Ground state of 3 logarithmic charges on the interval (−2, 3) beside 3 fixed charges

3 classical unit charges move on the interval (−2, 3), with the pair energy −ln|x − x′|. Each also has the energy U(x) = −ln|x + 2| − (1/2) ln|x| − ln|x − 3|, from a charge 1 fixed at −2, a charge 1/2 fixed at 0 and a charge 1 fixed at 3. Find the lowest energy E₀, and how many charges lie on each side of 0.

Bounds, including the cost of any other n, are rounded outwards (lower ones down, upper ones up). Gaps come from the printed bounds.

With the order fixed, and the number n of charges left of 0, every term is convex, so the energy lies above its tangent plane and a stationary point is that sector's minimum. Following Stieltjes, let y = Π(x − x_i). The force on x_i from the other mobile charges is y″/(2y′), and must equal U′ = −1/(x + 2) − (1/2)/x − 1/(x − 3). So (x³ − x² − 6x)y″ + (5x² − 3x − 6)y′ vanishes at all 3 zeros of y, and is a multiple of y. The leading power fixes the factor as 21x + λ, with λ still free.

Moving 21xy to the left leaves a tridiagonal eigenvalue problem for λ:
1 ↦ −21x
x ↦ −16x² − 3x − 6
x² ↦ −9x³ − 8x² − 24x
x³ ↦ −15x³ − 54x²
The leading minors of λ minus this matrix, by the three-term recursion, are
λ
λ² + 3λ − 126
λ³ + 11λ² − 486λ − 1008
λ⁴ + 26λ³ − 807λ² − 9756λ + 46116

The last has 4 real roots. Each gives a y with a different n, as isolating its zeros in interval arithmetic shows, so every sector is covered. Σx and E use the unrounded zeros.
λ | Σx | zeros | n | E, at least
−39.438 | −2.715 | −1.617, −0.891, −0.207 | 3 | −2.8201
−13.499 | 0.167 | −1.465, −0.491, 2.122 | 2 | −6.2416
3.733 | 2.081 | −1.26, 1.014, 2.327 | 1 | −6.922389
23.205 | 4.245 | 0.363, 1.419, 2.463 | 0 | −5.3496
Each sector attains its E, so −6.922389 ≤ E₀ ≤ −6.922388, with n = 1. Any other n costs at least 0.68 more. For n = 1, y ≈ x³ − 2.081x² − 1.849x + 2.971.

Cluster bounds, for comparison. Averaging over all subsets of m charges, E is 6/(m(m − 1)) times the mean energy of a subset in the weaker field tU, with t = (m − 1)/2. The same equation gives a subset's minimum. The last column is the gap per pair, relative to the unit coupling.
m | t | best positions | minimum | factor | lower bound | gap
2 | 1/2 | −1.206, 2.085 | −2.68388 | 3 | −8.052 | 38%